A Delsarte–Yudin test of the 2-element subsets of 9 objects as a ground state of exp(−4r²) on S⁷

N = 36 classical particles lie on the unit sphere in ℝ⁸, and r is the chord between two. The energy E sums exp(−4r²) over all 630 pairs, and E₀ is its minimum. The candidate is the vectors in ℝ⁹ with 2 entries 7 and 7 entries −2, normalized, in the hyperplane of zero sum.

Bounds are rounded outwards (lower ones down, upper ones up). Unlike other decimals, differences from a bound (also as percentages) use its printed value.

Each has squared length 126. Moving j of the positive entries, in C(2, j) C(7, j) ways, lowers the dot product by 81j, so the inner product of the unit vectors is 1 − (9/14)j.

With t = x·y = 1 − r²/2, a pair has f(t) = exp(8t − 8). The zonal polynomials of S⁷ are P₁ = t, P₂ = (8t² − 1)/7, P₃ = (10t³ − 3t)/7, P₄ = (40t⁴ − 20t² + 1)/21, … Decimals are calculated from unrounded values, and then rounded.
t | partners n | f | P₂ | P₃ | P₄
−2/7 | 21 | 3.4117×10⁻⁵ | −17/343 | 214/2401 | −293/16807
5/14 | 14 | 0.005841 | 1/343 | −845/9604 | −1441/33614
So E/N = ½ Σ n f = 0.041245. The candidate's structure factors S_k = 1 + Σ n P_k are S₁ = 0, S₂ = 0, S₃ = 1125/686, S₄ = 81/2401, so it's a 2-design. Any configuration's S_k are sums of squares, and for h = Σ c_k P_k,
2E/N = 36c₀ − h(1) + Σ n (f − h) + Σ_(k≥1) c_k S_k.
A bound needs h ≤ f and c₁, c₂, … ≥ 0.

Interpolating f at its own −2/7, −2/7, 5/14, 5/14 gives Newton coefficients 3.4117×10⁻⁵, 0.00027294, 0.013627, 0.070015, and h = 0.0027619 + 0.020491 P₁ + 0.025051 P₂ + 0.049011 P₃. It proves E₀/N ≥ 0.0010, and misses the candidate by (c₃S₃)/2 ≈ 0.0402.

In an ideal 3-design, the 35 partners would have Σt = −1, Σt² = 7/2, Σt³ = −1. Gauss quadrature puts them at the roots of 54t² + 14t − 5, that is at −0.4604, 0.2011, with weights 12.15, 22.85. Let h touch f nearby. The divided differences of f at −1/2, −1/2, 1/5, 1/5 are
order 0: 6.1442×10⁻⁶, 6.1442×10⁻⁶, 0.0016616, 0.0016616
order 1: 4.9154×10⁻⁵, 0.0023649, 0.013292
order 2: 0.0033082, 0.015611
order 3: 0.017575
Newton's products expand as
t + 1/2 = 1/2 + P₁
(t + 1/2)² = 3/8 + P₁ + (7/8) P₂
(t + 1/2)²(t − 1/5) = 1/20 + (7/20) P₁ + (7/10) P₂ + (7/10) P₃
So h = 0.00215 + 0.0095087 P₁ + 0.015197 P₂ + 0.012303 P₃. The slack f − h = (t + 1/2)²(t − 1/5)² f⁽⁴⁾(ξ)/24 is nonnegative, like every derivative of f. Hence E₀/N ≥ (36c₀ − h(1))/2 ≈ (36 × 0.00215 − 0.039159)/2, and
0.0191 ≤ E₀/N ≤ 0.0413.

These bounds differ by 0.0222, which is 54% of the upper bound. Of the slack, 12.2% comes from t = −2/7, 42.2% from t = 5/14 and 45.6% from S₃. The candidate is not a ground state: numerical descent reaches a verified E/N ≤ 0.0210, which is below the candidate's E/N by 0.0202, or 91% of the gap. So 0.0191 ≤ E₀/N ≤ 0.0210.

Lower degrees give 0.004 (degree 1, contacts at −0.029) and 0.009 (degree 2, contacts at −1, 0.074).